Free energy of the Ising model with couplings of both signs on the body-centred cubic lattice with two types of bond

The infinite body-centred cubic lattice has a site at each integer (x,y,z). Sites that differ by (1,0,0) or (0,1,0) share a bond of type 1, and those that differ by (0,0,1) or (1,1,1) share a bond of type 2. Each site has a spin + or −, and δᵢⱼ is 1 for equal spins and 0 otherwise. The Boltzmann weight has a factor (3/4)^δᵢⱼ for each bond of type 1 and (5/4)^δᵢⱼ for each bond of type 2. Up to a shift of the energy's zero, that is H = −ΣJσᵢσⱼ with βJ₁ = −0.144 and βJ₂ = 0.112. Z sums these weights on a box of N sites with free boundaries. Bound p = lim (ln Z)/N, which is −βf per site.

Bounds are rounded outwards (lower ones down, upper ones up). Gaps and percentages come from the printed numbers, unless stated otherwise.

Take the uniform product state. By Gibbs–Bogoliubov, p is at least any state's entropy plus its mean log weight, here ln 2 + ln(3/4) + ln(5/4), so p ≥ 0.6286.

Order the sites by z, then y, then x, and write the weight as a product of one factor W per site, which depends on that site and on a few earlier ones, its shield. Summing over the last site turns its W into a number R(shield), and so on backwards, so each site multiplies Z by between min R and max R. Moving a positive factor from some sites in one W to their translates in another leaves p unchanged, and can make R more even. Site 0 is the origin, and its shield is the first k of 1, 2, … = (−1,0,0), (0,−1,0), (0,0,−1), (−1,−1,−1), (1,−1,0), (0,1,−1), (1,0,−1), (−1,0,−1), (0,−1,−1), (−1,−1,0), (1,1,−1), (−1,1,−1), (2,−1,0), (0,2,−1). Shield states are listed up to reversing all spins.

With nothing moved, only the sites that interact with site 0 matter.
W = (3/4)^(δ₀₁ + δ₀₂) · (5/4)^(δ₀₃ + δ₀₄), so R(++++) = 225/256 + 1 = 481/256, R(+++−) = R(++−+) = 45/64 + 5/4 = 125/64, R(++−−) = 9/16 + 25/16 = 17/8, R(+−++) = R(+−−−) = 75/64 + 3/4 = 123/64, R(+−+−) = R(+−−+) = 2×15/16 = 15/8.
Hence 15/8 ≤ e^p ≤ 17/8, and 0.628 ≤ p ≤ 0.754.

At k = 6, move factors from 1,2 to 0,5 and 2,3 to 0,6.
W = (3/4)^(δ₀₁ + δ₀₂) · (5/4)^(δ₀₃ + δ₀₄) · (25/24)^(δ₀₅ − δ₀₆ − δ₁₂ + δ₂₃). The 32 sums run from R(++−++−) = 0.703 + 1.152 = 1.855 to R(++−−−+) = 0.518 + 1.563 = 2.081.
Hence, rounding outwards, 1.855 ≤ e^p ≤ 2.081, and 0.617 ≤ p ≤ 0.733.

Next, arbitrary moved factors are optimized for each side separately, the lower one by a local search. The upper bound is then the Markov entropy decomposition, which replaces the entropy per site by that of a site given its shield. Gaps are relative to Δ = p − 0.6286, the gain over uniformly random states, which is 0.0389 at the midpoint of the best bounds.
k | shield states | p ≥ | p ≤ | gap/Δ | time
4 | 8 | 0.628 | 0.754 | 324% | 0.07 s
5 | 16 | 0.629 | 0.725 | 247% | 0.08 s
6 | 32 | 0.629 | 0.719 | 231% | 0.09 s
7 | 64 | 0.637 | 0.704 | 172% | 0.1 s
8 | 128 | 0.642 | 0.697 | 141% | 0.1 s
10 | 512 | 0.652 | 0.684 | 82% | 0.3 s
12 | 2,048 | 0.657 | 0.677 | 51% | 0.9 s
14 | 8,192 | 0.658 | 0.677 | 49% | 5 s

The table's lower bounds first beat the product state's at k = 5. The Bethe approximation, 0.6617, is not excluded by the bounds. At k = 10, the upper bound is 0.754 with nothing moved, no better with one-site factors and 0.684 with pairs, as with all factors. Leaving one site that doesn't interact with site 0 out of the k = 10 shield raises the unrounded upper bound by these shares of Δ: (1,−1,0) 42%, (0,1,−1) 22%, (1,0,−1) 23%, (−1,0,−1) 33%, (0,−1,−1) 32%, (−1,−1,0) 28%.

The local distribution that attains the k = 14 upper bound has, uncertified, ⟨δᵢⱼ⟩ = 0.372 on type 1 and ⟨δᵢⱼ⟩ = 0.612 on type 2, against 0.500 and 0.500 in the product state. With the weight (5/4)^(δᵢⱼ) changed to w^(δᵢⱼ), w = 1 gives p ≤ 0.427 and w = 25/16 gives p ≤ 0.984. As p is convex in ln w, with slope 2⟨δᵢⱼ⟩ on type 2, chords to p ≥ 0.658 prove 0.51 ≤ ⟨δᵢⱼ⟩ ≤ 0.74, averaged over bonds of type 2.